Local energies for hard-core bosons on a graph of eight sites and twelve bonds

The bonds ⟨ij⟩ are 1–2, 1–3, 2–3, 2–4, 3–5, 3–6, 3–7, 3–8, 4–7, 4–8, 5–8, 6–7. N bosons, at most one to a site, have H = Σ [V nᵢnⱼ − t(bᵢ†bⱼ + bⱼ†bᵢ)]. Enclose the lowest eigenvalue E₀ for
  (a) N = 6; t = 1; V = −4
  (b) N = 6; t = 3 on 2–4, 4–7, 4–8 and 1 elsewhere; V = −4 on 1–3, 3–5, 3–6, 4 on 2–4, 4–7, 4–8 and −2 elsewhere
  (c) N = 6; t = 3; V = 4

Bounds are rounded outwards (lower ones down, upper ones up). Percentages come from the rounded numbers as printed.

(a) No off-diagonal element is positive, so by Perron–Frobenius some ground state is nonnegative and has every symmetry. Up to the site permutations (1 5 6)(2 8 7) and (1 5)(2 8), the amplitudes (with their weights) are ψ₁ on 11111100 (3), ψ₂ on 11111010 (6), ψ₃ on 11111001 (3), ψ₄ on 11110011 (3), ψ₅ on 11101110 (3), ψ₆ on 11101011 (3), ψ₇ on 11011110 (3), ψ₈ on 11011011 (3), ψ₉ on 11001111 (1). The weight w counts the configurations that share an amplitude. H is symmetric for the squared norm Σ wψ², and ⟨H⟩ = Σ wψ(Hψ)/Σ wψ². On the amplitudes, H acts as
  (Hψ)₁ = −24ψ₁ − 2ψ₂ − 2ψ₅ − 2ψ₇
  (Hψ)₂ = −ψ₁ − 28ψ₂ − ψ₄ − ψ₆ − ψ₇ − ψ₈
  (Hψ)₃ = −32ψ₃ − ψ₆ − ψ₇ − ψ₈
  (Hψ)₄ = −2ψ₂ − 32ψ₄ − 2ψ₈
  (Hψ)₅ = −2ψ₁ − 28ψ₅ − ψ₆ − ψ₉
  (Hψ)₆ = −2ψ₂ − ψ₃ − ψ₅ − 28ψ₆ − ψ₉
  (Hψ)₇ = −2ψ₁ − 2ψ₂ − ψ₃ − 16ψ₇ − ψ₈ − ψ₉
  (Hψ)₈ = −2ψ₂ − ψ₃ − 2ψ₄ − ψ₇ − 20ψ₈
  (Hψ)₉ = −3ψ₅ − 3ψ₆ − 3ψ₇ − 12ψ₉
The row sums are −30, −33, −35, −36, −32, −33, −23, −26, −21, so E₀ ≥ −36 (Gershgorin).

For any positive ψ, the lowest level is a weighted average of the entry-by-entry ratios Hψ/ψ, as the overlap of ψ with that nonnegative ground state shows. So the least ratio is a lower bound (Barta), while ⟨H⟩ is an upper bound. ψ = (1, 2, 4, 5, 1, 2, 1, 2, 1) gives Hψ = (−32, −67, −133, −168, −33, −66, −29, −59, −24), with ratios −32, −33.5, −33.25, −33.6, −33, −33, −29, −29.5, −24. The least gives E₀ ≥ −168/5 = −33.6, and ⟨H⟩ = (−96 − 804 − 1596 − 2520 − 99 − 396 − 87 − 354 − 24)/(3 + 24 + 48 + 75 + 3 + 12 + 3 + 12 + 1) = −5976/181 ≤ −33.0165.

ψ = (3, 7, 11, 19, 3, 6, 3, 5, 2) gives Hψ = (−98, −232, −366, −632, −98, −198, −86, −166, −60), with ratios of about −32.67, −33.14, −33.27, −33.26, −32.67, −33, −28.67, −33.2, −30. The least gives E₀ ≥ −366/11 ≥ −33.2728, and ⟨H⟩ = (−882 − 9744 − 12078 − 36024 − 882 − 3564 − 774 − 2490 − 120)/(27 + 294 + 363 + 1083 + 27 + 108 + 27 + 75 + 4) ≤ −33.1464.

Hence −33.2728 ≤ E₀ ≤ −33.1464, a gap of 11% of the trial energy's depth below the best unsymmetrized configuration (at −32). Numerically (uncertified) E₀ ≈ −33.1739, so the lower bound has 78% of the slack.

(b) Now
  (Hψ)₁ = −12ψ₁ − 2ψ₂ − 6ψ₅ − 2ψ₇
  (Hψ)₂ = −ψ₁ − 6ψ₂ − ψ₄ − 3ψ₆ − ψ₇ − ψ₈
  (Hψ)₃ = −8ψ₃ − 3ψ₆ − ψ₇ − ψ₈
  (Hψ)₄ = −2ψ₂ − 2ψ₈
  (Hψ)₅ = −6ψ₁ − 20ψ₅ − ψ₆ − ψ₉
  (Hψ)₆ = −6ψ₂ − 3ψ₃ − ψ₅ − 18ψ₆ − ψ₉
  (Hψ)₇ = −2ψ₁ − 2ψ₂ − ψ₃ + 4ψ₇ − ψ₈ − 3ψ₉
  (Hψ)₈ = −2ψ₂ − ψ₃ − 2ψ₄ − ψ₇ + 8ψ₈
  (Hψ)₉ = −3ψ₅ − 3ψ₆ − 9ψ₇ − 6ψ₉
The row sums are −22, −13, −13, −4, −28, −29, −5, 2, −21, so E₀ ≥ −29.

ψ = (3, 1, 1, 1, 5, 3, 1, 1, 2) gives Hψ = (−70, −21, −19, −4, −123, −70, −12, 2, −45), with ratios of about −23.33, −21, −19, −4, −24.6, −23.33, −12, 2, −22.5. The least gives E₀ ≥ −123/5 = −24.6, and ⟨H⟩ = (−630 − 126 − 57 − 12 − 1845 − 630 − 36 + 6 − 90)/(27 + 6 + 3 + 3 + 75 + 27 + 3 + 3 + 4) = −3420/151 ≤ −22.6490.

ψ = (11, 3, 2, 1, 20, 9, 2, 1, 6) gives Hψ = (−262, −60, −46, −8, −481, −212, −41, −4, −141), with ratios of about −23.82, −20, −23, −8, −24.05, −23.56, −20.5, −4, −23.5. The least gives E₀ ≥ −24.05, and ⟨H⟩ = (−8646 − 1080 − 276 − 24 − 28860 − 5724 − 246 − 12 − 846)/(363 + 54 + 12 + 3 + 1200 + 243 + 12 + 3 + 36) = −7619/321 ≤ −23.7352.

Hence −24.05 ≤ E₀ ≤ −23.7352, a gap of 8.4% of the trial energy's depth below the best unsymmetrized configuration (at −20). Numerically E₀ ≈ −23.8338, so the lower bound has 69% of the slack.

(c) Now
  (Hψ)₁ = 24ψ₁ − 6ψ₂ − 6ψ₅ − 6ψ₇
  (Hψ)₂ = −3ψ₁ + 28ψ₂ − 3ψ₄ − 3ψ₆ − 3ψ₇ − 3ψ₈
  (Hψ)₃ = 32ψ₃ − 3ψ₆ − 3ψ₇ − 3ψ₈
  (Hψ)₄ = −6ψ₂ + 32ψ₄ − 6ψ₈
  (Hψ)₅ = −6ψ₁ + 28ψ₅ − 3ψ₆ − 3ψ₉
  (Hψ)₆ = −6ψ₂ − 3ψ₃ − 3ψ₅ + 28ψ₆ − 3ψ₉
  (Hψ)₇ = −6ψ₁ − 6ψ₂ − 3ψ₃ + 16ψ₇ − 3ψ₈ − 3ψ₉
  (Hψ)₈ = −6ψ₂ − 3ψ₃ − 6ψ₄ − 3ψ₇ + 20ψ₈
  (Hψ)₉ = −9ψ₅ − 9ψ₆ − 9ψ₇ + 12ψ₉
The row sums are 6, 13, 23, 20, 16, 13, −5, 2, −15, so E₀ ≥ −15.

ψ = (2, 1, 1, 1, 1, 1, 3, 2, 4) gives Hψ = (18, 1, 14, 14, 1, 4, 9, 16, 3), with ratios 9, 1, 14, 14, 1, 4, 3, 8, 0.75. The least gives E₀ ≥ 3/4 = 0.75, and ⟨H⟩ = (108 + 6 + 42 + 42 + 3 + 12 + 81 + 96 + 12)/(12 + 6 + 3 + 3 + 3 + 3 + 27 + 12 + 16) = 402/85 ≤ 4.7295.

ψ = (4, 3, 2, 2, 3, 3, 8, 4, 14) gives Hψ = (12, 21, 19, 22, 9, 9, 26, 20, 42), with ratios 3, 7, 9.5, 11, 3, 3, 3.25, 5, 3. The least gives E₀ ≥ 3, and ⟨H⟩ = (144 + 378 + 114 + 132 + 81 + 81 + 624 + 240 + 588)/(48 + 54 + 12 + 12 + 27 + 27 + 192 + 48 + 196) = 1191/308 ≤ 3.8669.

Hence 3 ≤ E₀ ≤ 3.8669, a gap of 11% of the trial energy's depth below the best unsymmetrized configuration (at 12). Numerically E₀ ≈ 3.6648, so the lower bound has 77% of the slack.